Ground state of a quantum tree with six Dirichlet ends

The wires are AB, AC, AD, DE, DF, FG, FI, GH, IJ, IK, KL, KM, LN, EO, EO, GO, JO, JO, LO of length 1. On each, the Hamiltonian is −d²/dx². At an end marked O, ψ = 0. At the vertices A to N, ψ is continuous and its outgoing slopes add up to zero. Bound the lowest level λ₁.

Bounds are rounded outwards (lower ones down, upper ones up), and the tabulated energies are rounded up. Gaps come from the printed bounds.

The total length is 19, and cutting AB, AC, AD, GH, KM or LN would isolate a part from O, so rearrangement onto an interval with one free end gives λ₁ ≥ π²/1444 ≥ 0.00683.

The torsion function w solves −w″ = 1. Its vertex values, named after the vertices, obey Σ(own − neighbour's)/ℓ = Σℓ/2, summed over a vertex's wires, of lengths ℓ:

6A − 2B − 2C − 2D = 3
−2A + 2B = 1
−2A + 2C = 1
−2A + 6D − 2E − 2F = 3
−2D + 6E = 3
−2D + 6F − 2G − 2I = 3
−2F + 6G − 2H = 3
−2G + 2H = 1
−2F + 6I − 2J − 2K = 3
−2I + 6J = 3
−2I + 6K − 2L − 2M = 3
−2K + 6L − 2N = 3
−2K + 2M = 1
−2L + 2N = 1

So (A, B, C, D, E, F, G, H, I, J, K, L, M, N) = (348, 369, 369, 243, 102, 216, 150, 171, 192, 85, 212, 148, 233, 169)/42.

wire | ℓ | w, with x from the first end | maximum | ∫w | ∫w²
AB | 1 | 58/7 + x − x²/2 | 123/14 at B | 181/21 | 74.31
AC | 1 | 58/7 + x − x²/2 | 123/14 at C | 181/21 | 74.31
AD | 1 | 58/7 − 2x − x²/2 | 58/7 at A | 299/42 | 51.20
DE | 1 | 81/14 − 20x/7 − x²/2 | 81/14 at D | 88/21 | 18.50
DF | 1 | 81/14 − x/7 − x²/2 | 81/14 at D | 233/42 | 30.81
FG | 1 | 36/7 − 15x/14 − x²/2 | 36/7 at F | 4.440 | 19.93
FI | 1 | 36/7 − x/14 − x²/2 | 36/7 at F | 4.940 | 24.44
GH | 1 | 25/7 + x − x²/2 | 57/14 at H | 82/21 | 15.27
IJ | 1 | 32/7 − 43x/21 − x²/2 | 32/7 at I | 71/21 | 11.97
IK | 1 | 32/7 + 41x/42 − x²/2 | 5.048 at x = 41/42 | 137/28 | 23.96
KL | 1 | 106/21 − 43x/42 − x²/2 | 106/21 at K | 4.369 | 19.28
KM | 1 | 106/21 + x − x²/2 | 233/42 at M | 113/21 | 28.98
LN | 1 | 74/21 + x − x²/2 | 169/42 at N | 27/7 | 14.90
EO | 1 | 17/7 − 27x/14 − x²/2 | 17/7 at E | 1.298 | 2.18
EO | 1 | 17/7 − 27x/14 − x²/2 | 17/7 at E | 1.298 | 2.18
GO | 1 | 25/7 − 43x/14 − x²/2 | 25/7 at G | 1.869 | 4.56
JO | 1 | 85/42 − 32x/21 − x²/2 | 85/42 at J | 23/21 | 1.54
JO | 1 | 85/42 − 32x/21 − x²/2 | 85/42 at J | 23/21 | 1.54
LO | 1 | 74/21 − 127x/42 − x²/2 | 74/21 at L | 1.845 | 4.44

For a positive function, the least value of −w″/w is a lower bound (Barta), so λ₁ ≥ 1/max w ≥ 0.1138. As a trial state, w gives λ₁ ≤ ∫w/∫w² ≈ 77.76/424.3, at most 0.1833.

Grounding one more vertex (ψ = 0 there) gives a lowest level of at most λ₂. The new torsion function peaks at 4.910 for A, 5.108 for B, 5.108 for C, 55/12 for D, 43/6 for E, 57/10 for F, 291/38 for G, 8.266 for H, 279/38 for I, 8.432 for J, 8.041 for K, 8.447 for L, 8.383 for M and 8.621 for N. With D grounded it has A = 5/2, B = 3, C = 3, E = 1/2, F = 9/4, G = 17/8, H = 21/8, I = 25/8, J = 37/24, K = 49/12, L = 73/24, M = 55/12, N = 85/24 and peaks at M, so Barta gives λ₂ ≥ 0.218.

The energy of w is 77.76/424.3 ≈ 0.18327, and its variance is 19/424.3 − 0.18327² ≈ 0.01119. Temple's bound is 0.18327 − 0.01119/(0.218 − 0.18327), which leaves nothing. Each further step solves −v″ = w and replaces w by v. The table gives its energy and variance, and Temple's bound both with λ₂ ≥ 0.218 and with λ₂ ≥ 0.319, which an exact count of levels proves.

step | upper | variance | lower, with 0.218 | with 0.319 | smaller gap/upper | time so far
1 | 0.1833 | 0.01119 | no bound | 0.1008 | 45% | <1 ms
2 | 0.16812 | 0.000753 | 0.1530 | 0.1631 | 3.0% | 3 ms
3 | 0.1648 | 0.000184 | 0.1613 | 0.1636 | 0.73% | 6 ms
4 | 0.163937 | 4.77×10⁻⁵ | 0.16305 | 0.16362 | 0.19% | 9 ms

With the bound on λ₂ at 1.95 times the last energy, this converges slowly. On a wire of length ℓ, a solution of energy k² is fixed by its end values, which allows an exact count. The number of levels below k² is Σ⌊kℓ/π⌋ plus the number of negative Gaussian pivots of the vertex matrix with diagonal Σ cot kℓ and off-diagonals −1/sin kℓ.

Here every kℓ is below π, so only the pivots count.

k | pivots, A to N | count
0.4045 | 7.01, 1.41, 0.814, 2.64, 4.57, 3.26, 5.03, 1.05, 3.29, 5.05, 4.29, 5.50, 0.418, 0.0043 | 0
0.4046 | 7.01, 1.41, 0.814, 2.64, 4.56, 3.25, 5.02, 1.05, 3.28, 5.04, 4.27, 5.50, 0.411, −0.025 | 1

The count alone gives 0.163620 ≤ λ₁ ≤ 0.163702.